Density-matrix bounds for the silylmethyl radical (H₃SiCH₂) as the Si–C bond stretches, (5e, 5o)

The model geometry is Cs, with these bond lengths in Å: Si–C 1.85; C–H1, C–H2 1.09; Si–H3 1.50; Si–H4, Si–H5 1.49. Angles: H3–Si–C 112°, H4–Si–C 110°, H1–C–Si 123°. Dihedrals: H3–Si–C–H1 −89°, H4–Si–C–H1 31°, H5–Si–C–H1 151°. From there Si–C is set to r = 1.6, 1.85, 2.2, 2.7, 3.1, 3.7 and 4.6 Å, the pieces moving rigidly. At each point H is the Coulomb Hamiltonian of 5 electrons in the 5 natural orbitals of a ²A′ CASSCF/cc-pVDZ solution, with 10 inner orbitals (7 a′, 3 a″) kept full. This finite model is defined by its integrals in double precision, and its lower bounds say nothing about the continuum.

Orbitals at 1.85 Å (Cs labels; main atomic weights):
1 (a′): σ(Si–C); C 2p 33%, Si 3p 23%, C 2s 15%
2 (a′): σ(Si–H3); H3 1s 44%, Si 3p 37%
3 (a′): C 2p
4 (a′): σ*(Si–C, Si–H3); Si 3s 30%, H3 1s 28%, Si 3p 21%
5 (a′): σ*(Si–C, Si–H3); Si 3p 52%, H3 1s 12%, non-valence 12%

E(r) is H's lowest doublet eigenvalue, in millihartree (mEh) from −329.658 hartree. The correlation energy will mean its depth below Φ, the high-spin determinant of these orbitals with most weight in that state. How do the lower bounds hold up along this path, and what do they prove about its shape?

Energy bounds are rounded outwards (lower ones down, upper ones up). The gaps and percentages that follow come from the printed numbers, and are rounded up where marked ≤.

⟨H⟩ is linear in the one- and two-electron density matrices (the moments), so its minimum under conditions that every state obeys is a lower bound, here certified in interval arithmetic. The minimizing moments are called the optimum. With annihilators a, occupations n = a†a and their total N, ⟨B†B⟩ ≥ 0 for any linear combination B of monomials aa (D), a†a† (Q) or a†a (G). For aaa (T1) or a†aa (T2), the three-electron terms cancel in ⟨B†B + BB†⟩ ≥ 0. With S_z = S = 1/2, the sum rules are ⟨X(N↑ − 3)⟩ = ⟨X(N↓ − 2)⟩ = ⟨XS₊⟩ = 0 for X = 1 or a†a.

Full CI gives the trial state Ψ (²A′), which is numerically exact, so the gaps below are the lower bounds' own slack.
r | natural occupations | weight of Φ | correlation energy | E ≤
1.6 Å | 1.99 1.98 1.00 0.02 0.01 | 0.98 | 24.3 | 17.301
1.85 Å | 1.98 1.98 1.00 0.02 0.01 | 0.98 | 27.6 | −27.309
2.2 Å | 1.98 1.96 1.00 0.04 0.02 | 0.97 | 35.5 | −6.924
2.7 Å | 1.98 1.85 1.00 0.15 0.02 | 0.90 | 55.2 | 49.081
3.1 Å | 1.98 1.66 1.00 0.34 0.02 | 0.78 | 81.9 | 80.055
3.7 Å | 1.98 1.34 1.00 0.67 0.02 | 0.57 | 135 | 98.661
4.6 Å | 1.98 1.10 1.00 0.90 0.02 | 0.42 | 197 | 103.354
At 3.7 Å and 4.6 Å, Φ is a poor reference. It may lie well above the Hartree–Fock determinant, which would make the relative gaps there look smaller.

Lower bounds, with each gap as a share of the correlation energy:
r | DQ | DQG | DQG+T1 | DQG+T1+T2
1.6 Å | −0.27 (72%) | 16.623 (2.8%) | 17.272 (0.12%) | 17.300 (≤ 0.0042%)
1.85 Å | −45.40 (66%) | −27.929 (2.2%) | −27.339 (0.11%) | −27.310 (≤ 0.0037%)
2.2 Å | −30.4 (66%) | −7.511 (1.7%) | −6.965 (0.12%) | −6.925 (≤ 0.0029%)
2.7 Å | −35.7 (154%) | 48.571 (0.92%) | 49.032 (0.089%) | 49.079 (≤ 0.0037%)
3.1 Å | −63.5 (175%) | 79.576 (0.58%) | 80.018 (0.045%) | 80.053 (≤ 0.0025%)
3.7 Å | −103 (149%) | 98.311 (0.26%) | 98.648 (0.0096%) | 98.660 (≤ 0.00075%)
4.6 Å | −142 (125%) | 103.131 (0.11%) | 103.352 (≤ 0.0011%) | 103.353 (≤ 0.00051%)
mean seconds | 0.1 | 0.3 | 0.4 | 2.5

Next is the DQG optimum, uncertified. An eigenvalue is the least value of a condition's mean square over B with coefficients of norm 1 (– if above −10⁻⁵).
r | DQG gap | largest difference from Ψ's occupations | T1 eigenvalue | T2 eigenvalue | gap closed by T1
1.6 Å | 0.678 | 0.0007 | −0.00082 | −0.0013 | 96%
1.85 Å | 0.620 | 0.0011 | −0.00096 | −0.0015 | 95%
2.2 Å | 0.587 | 0.0009 | −0.0013 | −0.0021 | 93%
2.7 Å | 0.510 | 0.0008 | −0.0020 | −0.0031 | 90%
3.1 Å | 0.479 | 0.0008 | −0.0023 | −0.0033 | 92%
3.7 Å | 0.350 | 0.0023 | −0.0029 | −0.0043 | 96%
4.6 Å | 0.223 | 0.0018 | −0.0032 | −0.0049 | 99.1%

At 1.6 Å, where the DQG gap is largest in mEh, Ψ has the leading weights |22100⟩ 0.984, |20120⟩ 0.0070, |02102⟩ 0.0028 (digits are occupations of that point's natural orbitals, in order). The DQG optimum violates T1, for example on orbitals 1 [σ(Si–C)], 2 [σ(Si–H3)], 3 [C 2p], 4 [σ*(Si–H3)] and 5 [σ*(Si–C)]. Take B₁ = a₅↑a₄↓a₄↑, B₂ = a₄↑a₃↓a₁↑ and B₃ = a₅↑a₄↑a₂↓ (braces are anticommutators).
rounded mean of | Ψ | DQG
{B₁†, B₁} = n₄↑n₄↓n₅↑ + (1−n₄↑)(1−n₄↓)(1−n₅↑) = 1 − n₄↑ − n₄↓ − n₅↑ + n₄↑n₄↓ + n₄↑n₅↑ + n₄↓n₅↑ | 0.98455 | 0.98562
{B₂†, B₂} = n₁↑n₃↓n₄↑ + (1−n₁↑)(1−n₃↓)(1−n₄↑) | 0.00533 | 0.00557
{B₃†, B₃} = n₂↓n₄↑n₅↑ + (1−n₂↓)(1−n₄↑)(1−n₅↑) | 0.00056 | 0.00026
{B₁†, B₂} = [n₄↑ + (1−n₄↑)]a†₄↓a†₅↑a₃↓a₁↑ = a†₄↓a†₅↑a₃↓a₁↑ | 0.00008 | 0.00011
{B₁†, B₃} = −[n₄↑n₅↑ − (1−n₄↑)(1−n₅↑)]a†₄↓a₂↓ = (1 − n₄↑ − n₅↑)a†₄↓a₂↓ | 0.01254 | 0.01507
{B₂†, B₃} = −[n₄↑ + (1−n₄↑)]a†₁↑a†₃↓a₅↑a₂↓ = −a†₁↑a†₃↓a₅↑a₂↓ | −0.00105 | −0.00139
For B = B₁ − 9B₂ − 38B₃, the last column gives ⟨B†B + BB†⟩ = 0.98562 + 81×0.00557 + 1444×0.00026 − 18×0.00011 − 76×0.01507 − 684×0.00139 = −0.28583, against 0.55224 in Ψ. Alone, this 3×3 block gives E ≥ 16.628, closing 0.7% of the gap.

That optimum also violates T2, for example on orbitals 1 [σ(Si–C)], 2 [σ(Si–H3)], 3 [C 2p], 4 [σ*(Si–H3)] and 5 [σ*(Si–C)]. Take B₁ = a†₃↑a₄↓a₃↓, B₂ = a†₂↑a₄↓a₃↓, B₃ = a†₄↑a₃↓a₂↓ and B₄ = a†₅↑a₃↓a₁↓.
rounded mean of | Ψ | DQG
{B₁†, B₁} = (1−n₃↑)n₃↓n₄↓ + n₃↑(1−n₃↓)(1−n₄↓) = n₃↑ − n₃↑n₃↓ − n₃↑n₄↓ + n₃↓n₄↓ | 0.98838 | 0.98871
{B₂†, B₂} = (1−n₂↑)n₃↓n₄↓ + n₂↑(1−n₃↓)(1−n₄↓) | 0.98815 | 0.98837
{B₃†, B₃} = n₂↓n₃↓(1−n₄↑) + (1−n₂↓)(1−n₃↓)n₄↑ | 0.00816 | 0.00771
{B₄†, B₄} = n₁↓n₃↓(1−n₅↑) + (1−n₁↓)(1−n₃↓)n₅↑ | 0.00526 | 0.00543
{B₁†, B₂} = −[n₃↓n₄↓ − (1−n₃↓)(1−n₄↓)]a†₂↑a₃↑ = (1 − n₃↓ − n₄↓)a†₂↑a₃↑ | −0.00016 | −0.00026
{B₁†, B₃} = −[n₃↓ + (1−n₃↓)]a†₄↑a†₄↓a₃↑a₂↓ = −a†₄↑a†₄↓a₃↑a₂↓ | 0.02347 | 0.02216
{B₁†, B₄} = [n₃↓ + (1−n₃↓)]a†₄↓a†₅↑a₃↑a₁↓ = a†₄↓a†₅↑a₃↑a₁↓ | −0.00278 | −0.00660
{B₂†, B₃} = [n₃↓ + (1−n₃↓)]a†₄↑a†₄↓a₂↓a₂↑ = a†₄↑a†₄↓a₂↓a₂↑ | −0.08314 | −0.08355
{B₂†, B₄} = [n₃↓ + (1−n₃↓)]a†₄↓a†₅↑a₂↑a₁↓ = a†₄↓a†₅↑a₂↑a₁↓ | 0.00160 | 0.00076
{B₃†, B₄} = −[n₃↓ + (1−n₃↓)]a†₂↓a†₅↑a₄↑a₁↓ = −a†₂↓a†₅↑a₄↑a₁↓ | 0.00061 | 0.00119
For B = B₁ − 3B₂ − 33B₃ + 8B₄, the last column gives ⟨B†B + BB†⟩ = 0.98871 + 9×0.98837 + 1089×0.00771 + 64×0.00543 + 6×0.00026 − 66×0.02216 − 16×0.00660 − 198×0.08355 − 48×0.00076 − 528×0.00119 = −0.14655, against 0.65147 in Ψ. Alone, this 4×4 block gives E ≥ 16.626, closing 0.4% of the gap.

At 1.85 Å, Ψ has the leading weights |22100⟩ 0.980, |20120⟩ 0.0041, |11111⟩ 0.0038. The DQG optimum violates T1, for example on orbitals 1 [σ(Si–C)], 2 [σ(Si–H3)] and 4, 5 [σ*(Si–C, Si–H3)]. Take B₁ = a₅↓a₁↓a₁↑ and B₂ = a₄↓a₂↓a₁↑.
rounded mean of | Ψ | DQG
{B₁†, B₁} = n₁↑n₁↓n₅↓ + (1−n₁↑)(1−n₁↓)(1−n₅↓) = 1 − n₁↑ − n₁↓ − n₅↓ + n₁↑n₁↓ + n₁↑n₅↓ + n₁↓n₅↓ | 0.00466 | 0.00587
{B₂†, B₂} = n₁↑n₂↓n₄↓ + (1−n₁↑)(1−n₂↓)(1−n₄↓) | 0.00276 | 0.00213
{B₁†, B₂} = [n₁↑ + (1−n₁↑)]a†₁↓a†₅↓a₄↓a₂↓ = a†₁↓a†₅↓a₄↓a₂↓ | 0.00344 | 0.00376
In the last column the cross term's size exceeds the Cauchy–Schwarz limit √(0.00587×0.00213) = 0.00354. For B = B₁ − 2B₂, ⟨B†B + BB†⟩ = 0.00587 + 4×0.00213 − 4×0.00376 = −0.00065, against 0.00194 in Ψ. Alone, this 2×2 block gives E ≥ −27.921, closing 1.3% of the gap.

That optimum also violates T2, for example on orbitals 1 [σ(Si–C)], 2 [σ(Si–H3)], 3 [C 2p] and 4, 5 [σ*(Si–C, Si–H3)]. Take B₁ = a†₅↓a₃↑a₂↑, B₂ = a†₁↓a₄↑a₂↑, B₃ = a†₁↓a₅↑a₁↑ and B₄ = a†₂↓a₅↑a₂↑, with {B₁†, B₃} = 0.
rounded mean of | Ψ | DQG
{B₁†, B₁} = n₂↑n₃↑(1−n₅↓) + (1−n₂↑)(1−n₃↑)n₅↓ = n₅↓ + n₂↑n₃↑ − n₂↑n₅↓ − n₃↑n₅↓ | 0.98441 | 0.98494
{B₂†, B₂} = (1−n₁↓)n₂↑n₄↑ + n₁↓(1−n₂↑)(1−n₄↑) | 0.00542 | 0.00621
{B₃†, B₃} = n₁↑(1−n₁↓)n₅↑ + (1−n₁↑)n₁↓(1−n₅↑) | 0.00322 | 0.00320
{B₄†, B₄} = n₂↑(1−n₂↓)n₅↑ + (1−n₂↑)n₂↓(1−n₅↑) | 0.00290 | 0.00258
{B₁†, B₂} = [n₂↑ + (1−n₂↑)]a†₁↓a†₃↑a₅↓a₄↑ = a†₁↓a†₃↑a₅↓a₄↑ | −0.01008 | −0.01109
{B₁†, B₄} = [n₂↑ + (1−n₂↑)]a†₂↓a†₃↑a₅↓a₅↑ = a†₂↓a†₃↑a₅↓a₅↑ | −0.00264 | −0.00587
{B₂†, B₃} = [(1−n₁↓) + n₁↓]a†₂↑a†₄↑a₅↑a₁↑ = a†₂↑a†₄↑a₅↑a₁↑ | 0.00348 | 0.00372
{B₂†, B₄} = −[n₂↑ + (1−n₂↑)]a†₂↓a†₄↑a₅↑a₁↓ = −a†₂↓a†₄↑a₅↑a₁↓ | −0.00366 | −0.00379
{B₃†, B₄} = [n₅↑ + (1−n₅↑)]a†₁↑a†₂↓a₂↑a₁↓ = a†₁↑a†₂↓a₂↑a₁↓ | −0.00236 | −0.00176
For B = B₁ + 35B₂ − 19B₃ + 38B₄, the last column gives ⟨B†B + BB†⟩ = 0.98494 + 1225×0.00621 + 361×0.00320 + 1444×0.00258 − 70×0.01109 − 76×0.00587 − 1330×0.00372 − 2660×0.00379 + 1444×0.00176 = −0.23707, against 1.11153 in Ψ. Alone, this 4×4 block gives E ≥ −27.927, closing 0.3% of the gap.

At 4.6 Å, Ψ has the leading weights |22100⟩ 0.422, |20120⟩ 0.326, |21110⟩ 0.242. The DQG optimum violates T1, for example on orbitals 1 [σ(Si–H3)], 2 [σ(Si–C)], 4 [σ*(Si–C)] and 5 [σ*(Si–H3)]. Take B₁ = a₅↓a₄↑a₁↑ and B₂ = a₅↑a₂↓a₁↑.
rounded mean of | Ψ | DQG
{B₁†, B₁} = n₁↑n₄↑n₅↓ + (1−n₁↑)(1−n₄↑)(1−n₅↓) = 1 − n₁↑ − n₄↑ − n₅↓ + n₁↑n₄↑ + n₁↑n₅↓ + n₄↑n₅↓ | 0.0002 | 0.0004
{B₂†, B₂} = n₁↑n₂↓n₅↑ + (1−n₁↑)(1−n₂↓)(1−n₅↑) | 0.0004 | 0.0004
{B₁†, B₂} = [n₁↑ + (1−n₁↑)]a†₄↑a†₅↓a₅↑a₂↓ = a†₄↑a†₅↓a₅↑a₂↓ | −0.0002 | −0.0017
In the last column the cross term's size exceeds the Cauchy–Schwarz limit √(0.0004×0.0004) = 0.0004. For B = B₁ + B₂, ⟨B†B + BB†⟩ = 0.0004 + 0.0004 − 2×0.0017 = −0.0026, against 0.0002 in Ψ. Alone, this 2×2 block, the better of two tried, gives E ≥ 103.144, closing 5.8% of the gap.

One point's lower bound and another's upper bound enclose E(4.6 Å) − E(1.85 Å), which the trial energies put at 130.663.
conditions | at least | at most | width over that
DQG | 103.131 − (−27.309) = 130.44 | 103.354 − (−27.929) = 131.283 | 0.65%
DQG+T1 | 103.352 − (−27.309) = 130.661 | 103.354 − (−27.339) = 130.693 | 0.024%
DQG+T1+T2 | 103.353 − (−27.309) = 130.662 | 103.354 − (−27.310) = 130.664 | 0.0015%
DQG proves that 1.85 Å is the lowest of these points in this orbital space, whereas DQ cannot rule out 2.2 Å, 2.7 Å, 3.1 Å, 3.7 Å or 4.6 Å.